Bound states of a waveguide link with two leads

← A · · ·
· B · C ·
· D E F G
H I J K ·
↓ · L · ·

The lettered columns are 5, 5, 3, 3 and 5 wide, and the rows, from the top, 4, 5, 5, 5 and 5 high. Each arrow continues its row or column to infinity. With hard walls, bound the eigenvalues λₙ of −∇² below the continuum.

Bounds are rounded outwards (lower ones down, upper ones up). Gaps and binding energies come from the printed numbers.

The leads are 4 and 5 wide, so the continuum's edge is π²/25 = 0.3947842. Hersch's method gives each shared border its own number p, and adds p∫ψ² over that border to the energy on one side and −p∫ψ² on the other, which changes nothing in total. Each piece then separates into intervals with these Robin coefficients at their ends (∞ at walls), and λ₁ is at least the lowest piece's level. The table gives each interval's two coefficients and its ground state, with rounded constants and coordinates measured within the piece, and adds up the exact levels, each rounded down.

piece | x ends: ground state | y ends: ground state | level ≥
A | (0.69, ∞): sin(0.502(5−x)) | (−0.38, ∞): sinh(0.329(4−y)) | 0.252 − 0.109 = 0.143
B | (∞, ∞): sin(πx/5) | (−0.5, 0.38): cosh(0.501(5−y) + 0.99) | 0.394 − 0.251 = 0.143
C | (∞, ∞): sin(πx/3) | (−0.97, ∞): sinh(0.970(5−y)) | 1.096 − 0.941 = 0.155
D | (∞, 0.03): sin(0.332x) | (−0.06, 0.5): sin(0.181(5−y) + 0.35) | 0.110 + 0.032 = 0.142
E | (−0.03, 0.13): cos(0.163x + 0.18) | (0.04, ∞): sin(0.338(5−y)) | 0.026 + 0.114 = 0.140
F | (−0.13, 0.51): sin(0.208(3−x) + 0.39) | (0.1, 0.97): sin(0.313(5−y) + 0.31) | 0.043 + 0.098 = 0.141
G | (−0.51, ∞): sinh(0.503(5−x)) | (∞, ∞): sin(πy/5) | −0.254 + 0.394 = 0.140
H | (∞, −0.32): sinh(0.285x) | (0.5, ∞): sin(0.476(5−y)) | −0.082 + 0.226 = 0.144
I | (0.32, −0.06): sin(0.150x + 0.44) | (∞, 0.06): sin(0.348y) | 0.022 + 0.121 = 0.143
J | (0.06, 0.24): cos(0.295x − 0.20) | (0.97, −0.04): sin(0.233y + 0.24) | 0.086 + 0.054 = 0.140
K | (−0.24, ∞): sin(0.297(3−x)) | (∞, −0.1): sin(0.233y) | 0.088 + 0.054 = 0.142
L | (∞, ∞): sin(πx/3) | (∞, −0.97): sinh(0.970y) | 1.096 − 0.941 = 0.155

The lead at H, with p = −0.5, has π²/25 − 0.5² ≥ 0.144 and the lead at A, with p = −0.69, has π²/16 − 0.69² ≥ 0.140. So λ₁ ≥ 0.140.

Cutting off a lead 1.5 widths down with a Robin wall of coefficient κ leaves a tail that costs at least its threshold minus κ². So λₙ is at least the smaller of that and the cut region's n-th level, which finite elements bound by Lehmann–Goerisch. The same functions, with tails that decay at the rate κ, give upper bounds. Binding is the edge minus the upper bound.

n | widest lead's κ | lower | upper | binding/edge | gap/binding
1 | 0.4898 | 0.154823 | 0.154825 | 60.8% | 0.00083%
2 | 0.269 | 0.322354 | 0.322367 | 18.3% | 0.018%
3 | 0.1513 | 0.371857 | 0.371865 | 5.81% | 0.035%
4 | 0.004797 | 0.394746 | 0.394761 | 0.0059% | 65%

Neumann cuts at the arrows' tails (Robin ones in narrower leads) leave level 5 at or above 0.4499, so exactly four levels lie below the edge. The maps give the trial probabilities in percent (uncertified), with the sign of ψ, or ± where both signs matter.

n = 1, with under 1% in the leads:
 · <1  ·  ·  ·
 ·  1  · <1  ·
 · 21 21  8  1
 1 21 21  5  ·
 ·  · <1  ·  ·

n = 2, with 4% in the leads:
  ·  <1   ·   ·   ·
  ·  <1   ·  <1   ·
  ·  +8  −9 −23  −6
+15 +27  ±3  −5   ·
  ·   ·  <1   ·   ·

n = 3, with 8% in the leads:
  ·  +3   ·   ·   ·
  · +19   ·  <1   ·
  · +34  ±4  −1  −1
−11  −6  −9  −4   ·
  ·   ·  <1   ·   ·

n = 4, with 89% in the leads:
 · <1  ·  ·  ·
 · +1  · <1  ·
 · ±1 +1 +2 +1
+2 ±1 −2 <1  ·
 ·  · <1  ·  ·